Ising model on the fcc lattice of corners and face centres, with J₁, J₁′, J₂ and J₂″

The infinite fcc lattice of corners and face centres consists of the integer points (x, y, z) with no odd coordinate (type A) or two (type B), with metric R² = x² + y² + z². Each site has a spin σ = ±1, and H = Σ J σᵢσⱼ, counting each pair once, with couplings labelled by symmetry class.

class | R² | example | pairs per site
1 | 2 | (0,0,0) to (1,1,0), A–B | 3
1′ | 2 | (1,1,0) to (1,0,1), B–B | 3
2 | 4 | (−1,1,0) to (1,1,0), B–B, ends share 2 class-1 neighbours | 3/2
2″ | 4 | (0,1,1) to (2,1,1), B–B, ends share no class-1 neighbours | 3/4

Bound the ground-state energy per site, E₀, for (J₁, J₁′, J₂, J₂″) = (2, 1, 1, −1), (−3, 3, 1, 2), (5, 3, −2, 3) and (3, 1, 1, 1).

With spatial averages C = ⟨σᵢσⱼ⟩, the energy per site is E = 3J₁C₁ + 3J₁′C₁′ + (3/2)J₂C₂ + (3/4)J₂″C₂″. An inequality that holds in every state of a small cluster can be averaged over all the cluster's symmetry images. That makes it a linear constraint on these moments in any configuration, periodic or not. Below, a, b, c, … are the values on a cluster's sites, in order, and brackets give the classes of their pairs. Each step adds a constraint that the last optimum violates, and minimizes E again. The steps were picked from a wider search, with the final certificate known.

For (2, 1, 1, −1), E = 6C₁ + 3C₁′ + (3/2)C₂ − (3/4)C₂″. Term by term, E ≥ −45/4 at the moments (C₁, C₁′, C₂, C₂″) = (−1, −1, −1, 1).
On the equilateral triangle a (0,0,0), b (1,1,0), c (1,0,1) [ab, ac in class 1; bc in 1′], ⟨(a+b+c)²⟩ = 3 + 4C₁ + 2C₁′ ≥ 1, as the sum is odd, so L₁ = 1 + 2C₁ + C₁′ ≥ 0. It was −2 at the last optimum; now linear programming gives E ≥ −21/4 at (−1, 1, −1, 1).
On the right triangle a (0,0,0), b (−1,1,0), c (1,1,0) [ab, ac in 1; bc in 2], (a+b+c)² ≥ 1 gives L₂ = 1 + 2C₁ + C₂ ≥ 0. It was −2, but (0, −1, −1, 1) still reaches −21/4.
On (1,−1,0), (1,1,0), (1,0,1) [ac, bc in 1′; ab in 2], (a+b+c)² ≥ 1 gives L₃ = 1 + 2C₁′ + C₂ ≥ 0. It was −2; now E ≥ −17/4 at (−1/3, −1/3, −1/3, 1).
On a (1,0,−1), b (1,−1,0), c (0,0,0), d (1,1,0), e (1,0,1) [ac, bc, cd, ce in 1; ab, ad, be, de in 1′; ae, bd in 2], ⟨(a+b+c+d+e)²⟩ = 5 + 8C₁ + 8C₁′ + 4C₂ ≥ 1, so L₄ = 1 + 2C₁ + 2C₁′ + C₂ ≥ 0. It was −2/3; now E ≥ −15/4 at (−1/2, 0, 0, 1).
The certificate is E + 15/4 = (3/2)L₁ + (3/4)L₂ + (3/4)L₄ + (3/4)(1 − C₂″), in which no term is negative. From above, a search of periodic cells suggests σ = −1 only at (0,0,0), (2,0,0), (0,2,0), (2,2,0), (3,3,0), (0,1,1), (2,1,1), (0,0,2), (2,0,2), (0,2,2), (2,2,2), (3,3,2), (1,0,3), (1,2,3), with periods (4,0,0), (0,4,0), (0,0,4) (32-site cell). Per cell 72 of 96, 48 of 96, 24 of 48 and 0 of 24 pairs are antiparallel, which matches the optimum, so E₀ = −15/4.
Relative to the ordering energy (a uniformly random configuration’s energy minus this one’s), 15/4, the gap went 200%, 40%, 40%, 13%, 0, and dropping one constraint reopens it to 40% (L₁), 40% (L₂) or 13% (L₄). For general couplings the multipliers are (3J₁ − 3J₂)/2 on L₁, (3J₁ − 6J₁′ + 3J₂)/4 on L₂, (6J₁′ + 3J₂ − 3J₁)/4 on L₄ and −3J₂″/4 on (1 − C₂″). Varying J₂ alone, the proof holds for 0 ≤ J₂ ≤ 2. Below 0 the structure is beaten by σ = +1 on type A and σ = −1 on type B, with moments (−1, 1, 1, 1). Above 2 it is beaten by σ = −1 only at (0,0,0), (2,0,0), (0,2,0), (1,0,1), (0,1,1), (2,1,1), (1,2,1), (0,0,2), with periods (2,2,2), (2,−2,2), (−2,2,2) (16-site cell), with moments (−1/3, 0, −1/3, 1).

For (−3, 3, 1, 2), E = −9C₁ + 9C₁′ + (3/2)C₂ + (3/2)C₂″. With L₁ to L₄, E ≥ −18 at (1, −1, 1, −1).
On the sites of L₁, (b+c−a)² ≥ 1 gives L₅ = 1 − 2C₁ + C₁′ ≥ 0. It was −2; now E ≥ −9 at (0, −1, 1, −1).
On (1,1,0), (0,1,1), (2,1,1) [ab, ac in 1′; bc in 2″], (a+b+c)² ≥ 1 gives L₆ = 1 + 2C₁′ + C₂″ ≥ 0. It was −2; now E ≥ −15/2 at (1/2, 0, −1, −1).
On the sites of L₂, (b+c−a)² ≥ 1 gives L₇ = 1 − 2C₁ + C₂ ≥ 0. It was −1; now E ≥ −7 at (1/3, −1/3, −1/3, −1/3).
On the sites of L₄, ⟨(a+b−c+d+e)²⟩ = 5 − 8C₁ + 8C₁′ + 4C₂ ≥ 1, so L₈ = 1 − 2C₁ + 2C₁′ + C₂ ≥ 0. It was −2/3; now E ≥ −6 at (1/2, 0, 0, −1).
On a (1,−1,0), b (0,0,0), c (2,0,0), d (1,1,0), e (1,0,1), f (0,1,1), g (2,1,1), add these lines, whose means follow the arrows:
  −(ab + ac + bd + be + bf + cd + ce + cg) → −8C₁
  ae + de + df + dg + ef + eg → 6C₁′
  ad → C₂
  fg → C₂″
Over 2⁷ states the least sum is −4, so L₉ = 4 − 8C₁ + 6C₁′ + C₂ + C₂″ ≥ 0. It was −1, but (0, −1, 1, 1) still reaches −6.
On (1,1,0), (1,0,1), (0,1,1) [all pairs in class 1′], (a+b+c)² ≥ 1 gives L₁₀ = 1 + 3C₁′ ≥ 0. It was −2; now E ≥ −16/3 at (2/9, −1/3, 1/9, −1/3).
On a (1,1,0), b (1,0,1), c (0,1,1), d (2,1,1), e (1,2,1) [ab, ac, ad, ae, bc, bd, ce, de in 1′; be, cd in 2″], ⟨(a+b+c+d+e)²⟩ = 5 + 16C₁′ + 4C₂″ ≥ 1, so L₁₁ = 1 + 4C₁′ + C₂″ ≥ 0. It was −2/3; now E ≥ −5 at (1/3, −1/3, 1/3, 1/3).
The certificate is E + 5 = (1/2)L₈ + L₉ + (1/2)L₁₁. Take σ = −1 only at (0,0,0), (1,3,0), (1,0,1), (0,1,1), (0,0,2), (1,1,2), (1,0,3), (0,3,3), with periods (2,0,2), (2,0,−2), (0,4,0) (16-site cell). Per cell 16 of 48, 24 of 48, 16 of 24 and 12 of 12 pairs are antiparallel, and the moments are (1/3, 0, −1/3, −1), so E₀ = −5.
Relative to the ordering energy, 5, the gap went 260%, 80%, 50%, 40%, 20%, 20%, 6.7%, 0, and dropping one constraint reopens it to 5.0% (L₈), 20% (L₉) or 6.7% (L₁₁). The simpler choice of σ = −1 only where 2x + z ≡ 1 mod 4 (8-site cell) has moments (1/3, −1/3, 1/3, 1), so the certificate's nonzero terms are L₉ = 2/3 and L₁₁ = 2/3, and it lies 2/3 + (1/2)·(2/3) = 1 above the lower bound.

For (5, 3, −2, 3), E = 15C₁ + 9C₁′ − 3C₂ + (9/4)C₂″. With L₁ to L₁₁, E ≥ −51/4 at (−1/2, 0, 1, −1).
The certificate is E + 51/4 = (15/2)L₁ + (3/8)L₁₁ + 3(1 − C₂) + (15/8)(1 + C₂″). Take σ = −1 only at (0,0,0), (2,0,0), (2,2,0), (0,1,1), (1,2,1), (3,2,1), (0,3,1), (2,0,2), (1,1,2), (3,1,2), (1,3,2), (3,3,2), (0,1,3), (1,2,3), (3,2,3), (0,3,3), with periods (4,0,0), (0,4,0), (0,0,4) (32-site cell). Per cell 72 of 96, 48 of 96, 0 of 48 and 24 of 24 pairs are antiparallel, which matches the optimum, so E₀ = −51/4.
Relative to the ordering energy, 51/4, dropping one constraint reopens the gap to 59% (L₁). Dropping just L₁₁ costs nothing. As C₁ = −1/2 + (1/2)L₁ − (1/8)L₁₁ + (1/8)(1 + C₂″), any configuration within ε of E₀ has −1/2 − (1/3)ε ≤ C₁ ≤ −1/2 + (1/15)ε.

For (3, 1, 1, 1), E = 9C₁ + 3C₁′ + (3/2)C₂ + (3/4)C₂″. With L₁ to L₁₁, E ≥ −21/4 at (−1, 1, 1, −1).
On the sites of L₆, (b+c−a)² ≥ 1 gives L₁₂ = 1 − 2C₁′ + C₂″ ≥ 0. It was −2, but (−1/2, 0, 0, −1) still reaches −21/4.
On the sites of L₉, add:
  ab + ac + bd + be + bf + cd + ce + cg → 8C₁
  ae + de → 2C₁′
  ad → C₂
  fg → C₂″
Over 2⁷ states the least sum is −4, so L₁₃ = 4 + 8C₁ + 2C₁′ + C₂ + C₂″ ≥ 0. It was −1; now E ≥ −9/2 at (−1/2, 0, 0, 0).
On a (1,0,−1), b (0,1,−1), c (1,−1,0), d (0,0,0), e (2,0,0), f (−1,1,0), g (1,1,0), k (0,2,0), l (0,−1,1), m (−1,0,1), o (1,0,1), p (0,1,1), r (2,1,1), s (1,2,1), t (0,0,2), u (1,1,2), add:
  8(dg + do + dp) + 4(eg + eo + gk + kp + ot + pt) + 3(ad + bd + cd + df + dl + dm) + 2(ae + bk + ce + er + fk + ks + lt + mt + tu) → 84C₁
  3(go + gp + op) + 2(gr + gs + or + ou + ps + pu + rs + ru + su) + ac + ag + bf + bg + co + fp + lm + lo + mp → 36C₁′
  2(ao + bp + cg + fg + lp + mo) → 12C₂
  2(gu + os + pr) → 6C₂″
  2(es + eu + kr + ku + rt + st) − (ak + be + ct + el + ft + km) − 2(ep + gt + ko) → 0, in a further class 3, with R² = 6
Over 2¹⁶ states the least sum is −38, so L₁₄ = 19 + 42C₁ + 18C₁′ + 6C₂ + 3C₂″ ≥ 0. It was −2; now E ≥ −17/4 at (−2/3, 1/3, 1/3, 1/3).
The certificate is E + 17/4 = (3/8)L₂ + (3/8)L₁₃ + (1/8)L₁₄. Take σ = −1 only at (0,0,0), (1,1,0), (0,0,2), with periods (2,2,0), (2,0,2), (0,2,2) (8-site cell). Per cell 20 of 24, 8 of 24, 4 of 12 and 2 of 6 pairs are antiparallel, which matches the optimum, so E₀ = −17/4.
Relative to the ordering energy, 17/4, the gap went 24%, 24%, 5.9%, 0, and dropping one constraint reopens it to 12% (L₂), 3.9% (L₁₃) or 5.9% (L₁₄). For general couplings the multipliers are 3J₁ − 3J₁′ − 3J₂ − 3J₂″ on L₁, (6J₁ − 12J₁′ + 6J₂ − 9J₂″)/8 on L₂, (6J₁ − 12J₁′ − 6J₂ + 3J₂″)/8 on L₁₃ and (4J₁′ + 2J₂ + J₂″ − 2J₁)/8 on L₁₄. Varying J₂″ alone, the proof holds for 0 ≤ J₂″ ≤ 1. Below 0 the structure is beaten by σ = +1 on type A and σ = −1 on type B, with moments (−1, 1, 1, 1). Above 1 it is beaten by σ = −1 only at (0,0,0), (1,1,0), (0,1,1), (1,2,1), (0,0,2), (1,3,2), (1,2,3), (0,3,3), with periods (2,0,2), (2,0,−2), (0,4,0) (16-site cell), with moments (−1/3, 0, −1/3, −1).

The searches whose results were kept took 2 s.